Casimir inequalities for the spin-(3/2, ½) Heisenberg comb

Each cell n ∈ ℤ has spins aₙ and bₙ of lengths 3/2 and ½ (ħ = 1), and

H = Σₙ [2 aₙ·aₙ₊₁ + aₙ·bₙ].

Bound the ground-state energy per cell, e, in exact rationals by adding angular momenta.

Bounds and percentage ranges are rounded outwards (lower ends down, upper ends up), but a fraction's decimal after ≈ is rounded to the nearest. The gap and percentages come from the printed bounds.

Averaged over n, let x = ⟨aₙ·aₙ₊₁⟩ and y = ⟨aₙ·bₙ⟩, so that e = 2x + y. A block here is two groups of spins, with one coupling inside each and one between them. The pairs in a group of total length A add up to [A(A + 1) − Σs(s + 1)]/2, and groups of lengths A ≥ B have a scalar product in [−B(A + 1), AB]. A block's lowest level is a linear inequality on the means, and a linear program combines these.

Single bonds give x ≥ −15/4 and y ≥ −5/4, so e ≥ −15/2 − 5/4 = −35/4 = −8.75.

Blocks of three spins:
- a₂·(a₁ + a₃) ≥ −3/2×(3 + 1), so x ≥ −3 (the last optimum had −15/4).
Then e = 2x + y ≥ −6 − 5/4 = −29/4 = −7.25. An optimal point is x = −3, y = −5/4.

Blocks of four spins:
- a₂·(a₁ + b₂ + a₃) ≥ −3/2×(7/2 + 1), so 2x + y ≥ −27/4 (was −29/4).
Then e = (2x + y) ≥ −27/4 = −6.75. An optimal point is x = −3, y = −3/4. Such blocks of five or six gain nothing in x and y alone.

All two-group blocks of up to six among seven consecutive spins (ordered a₁, b₁, a₂, …), with 10 unknowns, stay at −27/4.

From above, take products of blocks in which two groups at full length are coupled to their least total spin. The projection theorem gives the moments, and a bond between blocks has their product. Periods of 1, 2, 3 and 4 cells were searched.
- Single spins, repeated every two cells: point a₁, b₂ up and b₁, a₂ down. Then x = −9/4 and y = −3/4, so e ≤ −21/4 = −5.25.
- Pairs: nothing lower was found.
- Up to five spins, repeated every four cells: couple a₂ + b₃ + a₄ (spin 7/2) with a₃ to total spin 2, pointing down, so that, for example, ⟨a₃·b₃⟩ = −27/28, ⟨a₂·a₃⟩ = −81/28, ⟨bᶻ₃⟩ = −3/7, ⟨aᶻ₂⟩ = −9/7 and ⟨aᶻ₃⟩ = 1; point a₁, b₂, b₄ up and b₁ down. Then x = (−2×27/14 − 2×81/28)/4 = −135/56 and y = (−3/4 − 2×9/14 − 27/28)/4 = −3/4, so e ≤ −39/7 ≈ −5.5714.

Numerically, locally translation-invariant density matrices on 8 spins certify e ≥ −6.649 (2 s for the best cluster tried), and a matrix-product state of bond dimension 32 certifies e ≤ −6.393 (1 s). The gap between the rational bounds −27/4 and −39/7 is 1.18, about 18% of |e| ≈ 6.393. By the numerical bounds, the rational lower bound's own error is 8 to 31% of that gap.

The matrix-product state has x = −2.732 and y = −0.930 (uncertified).

With coupling J on the y bonds, e = 2x + Jy. The inequalities above give:

J | optimal x, y | e ≥
0 to 1 | −3, −3/4 | −6 − (3/4)J
1 to 8 | −11/4, −5/4 | −11/2 − (5/4)J